A ground-state bootstrap for a spin-½ chain with XX and XZ terms

Each site n ∈ ℤ has a spin ½, with Pauli matrices Xₙ, Yₙ, Zₙ, and

H = Σₙ [XₙXₙ₊₁ + 2 XₙZₙ₊₁].

Without a trial state, bound ⟨XₙXₙ₊₁⟩ and the energy per site, e, in every translation-invariant ground state.

Bounds are rounded outwards (lower ones down, upper ones up). Widths and percentages come from the printed bounds.

A ground state is stationary and no local operator A can lower its energy, so ⟨[H, A]⟩ = 0 and ⟨A†[H, A]⟩ ≥ 0. Here

[H, Xₙ] = 2i(2Xₙ₋₁Yₙ),
[H, Yₙ] = 2i(−2Xₙ₋₁Xₙ + Xₙ₋₁Zₙ + ZₙXₙ₊₁ + 2ZₙZₙ₊₁),
[H, Zₙ] = 2i(−Xₙ₋₁Yₙ − YₙXₙ₊₁ − 2YₙZₙ₊₁).

A semidefinite program over locally translation-invariant density matrices on three spins gives only ⟨XₙXₙ₊₁⟩ ≥ −1. Each line adds one equation, or the real part of one inequality, rescaled and with its strings translated to the origin. It was picked for its gain and brevity, from up to 12 violated ones tried at that step. Its value at the previous optimum and the program's new bound follow. Any last steps that gained almost nothing are left out.
- A = Y₂ + 2iX₁X₂ + iZ₁X₂: ⟨9X₁Z₂ − Y₁Y₂ − Z₁X₂ + 2Z₁Z₂⟩ ≤ −4 (was −0.0001), and now ⟨XₙXₙ₊₁⟩ ≥ −0.756.
- A = Y₁: ⟨2X₁X₂ − X₁Z₂ − Z₁X₂ − 2Z₁Z₂⟩ = 0 (was −0.35), and now ⟨XₙXₙ₊₁⟩ ≥ −0.735.
- A = 2X₂ − iX₁Y₂: ⟨X₁X₂ + 7X₁Z₂⟩ ≤ −4 (was −3.73), and now ⟨XₙXₙ₊₁⟩ ≥ −0.708.
- A = 2X₁ + 2Z₁ + iY₁Z₂: ⟨X₁X₂ + 9X₁Z₂ − 2Z₁X₂ − 4Z₁Z₂ − 2X₁Z₃⟩ ≤ −4 (was −3.94), and now ⟨XₙXₙ₊₁⟩ ≥ −0.706.

Starting afresh from ⟨XₙXₙ₊₁⟩ ≤ 1:
- A = Y₁ − 2iZ₁X₂ − iZ₁Z₂: ⟨8X₁X₂ + 5X₁Z₂ − Z₁X₂ − 2Z₁Z₂ + 2X₁X₃ + X₁Z₃⟩ ≤ −4 (was 10.00), and now ⟨XₙXₙ₊₁⟩ ≤ 0.214.
- A = Z₁X₂: ⟨X₁X₂⟩ ≤ 0 (was 0.21), and now ⟨XₙXₙ₊₁⟩ ≤ 0.001.

Starting afresh from e ≤ 1.733:
- A = 2Y₁ + iX₁X₂ − 2iZ₁Z₂: ⟨4X₁X₂ + 9X₁Z₂ + 2Y₁Y₂ + 2Z₁X₂ + 2X₁X₃ + 2X₁Z₃⟩ ≤ −4 (was 11.33), and now e ≤ −0.128.
- A = Y₂ + iX₁X₂ + iZ₁X₂: ⟨2X₁X₂ + 7X₁Z₂ − 2Y₁Y₂ − Z₁X₂ + 2Z₁Z₂⟩ ≤ −4 (was 0.89), and now e ≤ −0.797.
- A = 2Z₁ + iY₁X₂ + iY₁Z₂: ⟨14X₁X₂ + 17X₁Z₂ − Z₁X₂ − 2Z₁Z₂ + 4X₁X₃ + 4X₁Z₃⟩ ≤ −12 (was −6.80), and now e ≤ −1.020.

The state may be averaged over complex conjugation and over the Pauli strings that commute with H, which settles many equations. With the remaining ones that fit the window (for single strings A within it), and the inequalities of all A on k adjacent spins, the bounds are as follows. Widths are those of e, relative to the estimate |e| ≈ 1.6776 from the trial state below.

spins | k | equations | ⟨XₙXₙ₊₁⟩ | e | width / |e| | time
3 | 2 | 1 | −0.682 to −0.092 | −1.733 to −1.281 | 27% | 0.08 s
4 | 3 | 14 | −0.658 to −0.288 | −1.733 to −1.510 | 13% | 0.3 s
5 | 3 | 40 | −0.647 to −0.346 | −1.689 to −1.528 | 9.6% | 0.6 s
6 | 3 | 200 | −0.647 to −0.377 | −1.689 to −1.543 | 8.7% | 9 s

A matrix-product state of bond dimension 16 has ⟨XₙXₙ₊₁⟩ = −0.6426 and proves e ≤ −1.6776. On six spins:

conditions | ⟨XₙXₙ₊₁⟩
equations only | −0.667 to 0.667
equations, k = 1 | −0.667 to 0.343
equations, k = 2 | −0.667 to −0.153
equations, k = 3 | −0.647 to −0.377
e ≤ −1.6776 only | −0.703 to −0.529
equations, k = 3, e ≤ −1.6776 | −0.647 to −0.600

The interval from commutators, of width 0.270, is 1.6 times wider than the one from the trial energy, of width 0.174. On six spins positivity alone gives e ≥ −1.689, and commutators add nothing to these digits. Without a trial state, the best bounds are −0.647 ≤ ⟨XₙXₙ₊₁⟩ ≤ −0.377 and −1.689 ≤ e ≤ −1.543. They come from the first table's row for six spins. The programs' certificates are not printed.